Bounds on the spin states of a ligand-centred triangle of three spin-1 ions, with a hole

The cluster has eight orbitals and nine electrons, with model parameters in eV:
- ions A, B and C: orbitals d₁ and d₂ at ε = −3; U = 3, J = 0.5
- ligand L: orbitals x and y at ε = −8; U = 4, J = 0.8
Each atom has Σ εᵢnᵢ + U Σ nᵢ↑nᵢ↓, plus Kanamori's (U − 5J/2)nᵢnⱼ − 2J Sᵢ·Sⱼ + J(c†ᵢ↑c†ᵢ↓cⱼ↓cⱼ↑ + h.c.) for each pair of its orbitals. The hopping −t Σσ (c†ᵢσ cⱼσ + h.c.) has t = 0.8 for A(d₁)–L(x); t = −0.4 for B(d₁)–L(x) and C(d₁)–L(x); t = 0.69 for B(d₁)–L(y); t = −0.69 for C(d₁)–L(y).

E(S) is this finite model's lowest energy with total spin S, measured from −29.5 eV, the rounded minimum without hopping. Which spin is lowest, and how much of the Hilbert space does a proof need?

Bounds are rounded outwards (lower ones down, upper ones up, after a tiny safety margin that can shift even round values). Unless stated otherwise, differences and percentages come from the printed numbers.

Write n(s) for an atom with n electrons and spin s. The atomic multiplets used below are
- A, B and C: 1(1/2) at −3; 2(1) at −4.5; 2(0) at −3.5; 3(1/2) at −2.5
- L: 1(1/2) at −8; 2(1) at −14.4; 2(0) at −12.8 and −11.2; 3(1/2) at −16; 4(0) at −16

Sort the states of spin S into classes by the multiplet on each atom, merging classes that differ by a symmetry of the bond pattern. If a state's parts have lengths xₖ, then ⟨H⟩ ≥ Σ fₖxₖ² − 2Σ τₖₗxₖxₗ, where fₖ is class k's atomic energy and τₖₗ, for l < k, is the norm of the hopping between two classes. So this comparison matrix's lowest eigenvalue bounds E(S) from below. H also conserves the parity of the electron count in each of {A(d₁), B(d₁), C(d₁), L(x), L(y)}, A(d₂), B(d₂) and C(d₂), so each parity sector can have its own matrix, and E(S) is at least the least of their bounds. Numerically a lowest state lies in (even, odd, odd, odd) for S = 1/2 and 7/2. There the matrix has 25 classes for S = 1/2 and two classes for S = 7/2, of which the table lists the main ones.

class | A B C L | f | τ to earlier rows, S = 1/2 | τ to earlier rows, S = 7/2 | x² at the bound, S = 1/2 | true weight
1 | 2(1) 2(1) 2(1) 3(1/2) | 0 | – | – | 0.385 | 0.619
2 | 2(1) 2(1) 2(0) 3(1/2) | 1 | – | no such state | 0.135 | 0.040
3 | 2(1) 2(1) 1(1/2) 4(0) | 1.5 | 1.20 to 1, 0.566 to 2 | no such state | 0.176 | 0.216
4 | 2(1) 2(0) 2(0) 3(1/2) | 2 | – | no such state | 0.012 | 0.0002
5 | 2(1) 2(0) 1(1/2) 4(0) | 2.5 | 1.06 to 2, 0.692 to 4 | no such state | 0.037 | 0.002
6 | 3(1/2) 2(1) 1(1/2) 3(1/2) | 3.5 | 1.13 to 3, 0.800 to 5 | no such state | 0.093 | 0.039
7 | 3(1/2) 2(1) 2(1) 2(1) | 3.6 | 0.978 to 1, 0.693 to 2, 1.26 to 6 | 0.980 to 1 | 0.067 | 0.047
8 | 3(1/2) 2(0) 1(1/2) 3(1/2) | 4.5 | 0.800 to 5 | no such state | 0.010 | 0.0004
9 | 3(1/2) 2(1) 2(0) 2(1) | 4.6 | 0.883 to 2, 0.848 to 4, 0.566 to 6, 0.980 to 8 | no such state | 0.015 | 0.003
10 | 3(1/2) 1(1/2) 1(1/2) 4(0) | 5 | 1.38 to 6, 0.799 to 8 | no such state | 0.006 | 0.001
11 | 3(1/2) 2(1) 2(1) 2(0) | 5.2 | 0.893 to 1, 0.400 to 2, 0.799 to 6 | no such state | 0.023 | 0.019
12 | 3(1/2) 2(1) 2(0) 2(0) | 6.2 | 0.799 to 2, 0.565 to 4, 0.566 to 6, 0.566 to 8 | no such state | 0.007 | 0.0008
13 | 3(1/2) 2(1) 2(1) 2(0) | 6.8 | 0.847 to 1, 0.400 to 2, 0.799 to 6 | no such state | 0.014 | 0.010
14 | 3(1/2) 3(1/2) 2(1) 1(1/2) | 12 | 1.46 to 7, 0.692 to 9, 1.06 to 11, 0.692 to 12, 0.893 to 13 | no such state | 0.005 | 0.002
the rest | … | … | … | … | 0.015 | 0.001

With their entries unrounded, the whole matrices' lowest eigenvalues are at least −1.594 and −0.250. Next, keep all states below a cut in f. Alone they give an upper bound. Keeping their coupling to the rest, whose own block is replaced by floors from its comparison matrix, gives a lower bound. For S = 1/2 the cuts keep 8, 104, 876, 1544 and 2138 of 2352 states. The last row is a verified diagonalization, and the others took 59 s in all.

method | E(1/2) | E(3/2) | E(5/2) | E(7/2)
classes by charge alone | ≥ −1.811 | ≥ −1.699 | ≥ −1.339 | ≥ −0.250
classes by multiplet | ≥ −1.923 | ≥ −1.923 | ≥ −1.447 | ≥ −0.250
classes by multiplet and parity | ≥ −1.594 | ≥ −1.623 | ≥ −1.329 | ≥ −0.250
cut at 1 eV | [−1.594, 0.001] | [−1.623, 0.001] | [−1.329, 0.001] | [−0.250, 0.001]
cut at 3 eV | [−1.594, −0.711] | [−1.623, −0.710] | [−1.329, −0.652] | [−0.250, 0.001]
cut at 6 eV | [−1.264, −1.120] | [−1.245, −1.113] | [−1.111, −1.021] | [−0.250, −0.249]
cut at 10 eV | [−1.240, −1.206] | [−1.226, −1.196] | [−1.108, −1.095] | [−0.250, −0.249]
cut at 16 eV | [−1.233, −1.232] | [−1.221, −1.220] | [−1.108, −1.107] | [−0.250, −0.249]
all states | [−1.2325, −1.2324] | [−1.2205, −1.2204] | [−1.1078, −1.1077] | [−0.2494, −0.2493]

For S = 1/2 the multiplet bound in the sector shown misses the last row's upper end by 0.3616 eV, or 29% of |E(1/2)|, which measures the gain from hopping. Making the true state's couplings between classes all negative accounts for 0.1% of the unrounded slack; that part is interference around loops of classes. Finer classes needn't help: for S = 1/2, 3/2 and 5/2, splitting the charge classes by multiplet lowers the bound. The ground state is a doublet, and the quartet is 11.9 to 12.1 meV higher. Given its upper bound, the rows down to the cut at 10 eV already exclude the other spins shown. Comparing the bounds by multiplet and parity with each other would wrongly favour S = 3/2.

With every hopping scaled, the bound by multiplet and parity and a numerical eigenvector give these brackets.

factor | E(1/2) | E(3/2) | E(5/2) | E(7/2) | width/|E(1/2)|
0.25 | [−0.0932, −0.0903] | [−0.0951, −0.0897] | [−0.0897, −0.0807] | [−0.01660, −0.01659] | 3.2%
0.5 | [−0.380, −0.348] | [−0.388, −0.345] | [−0.358, −0.312] | [−0.06548, −0.06547] | 9.2%
1.5 | [−3.924, −2.428] | [−3.725, −2.401] | [−2.644, −2.154] | [−0.52380, −0.52379] | 62%
2 | [−6.667, −3.824] | [−6.308, −3.784] | [−4.133, −3.330] | [−0.86083, −0.86082] | 74%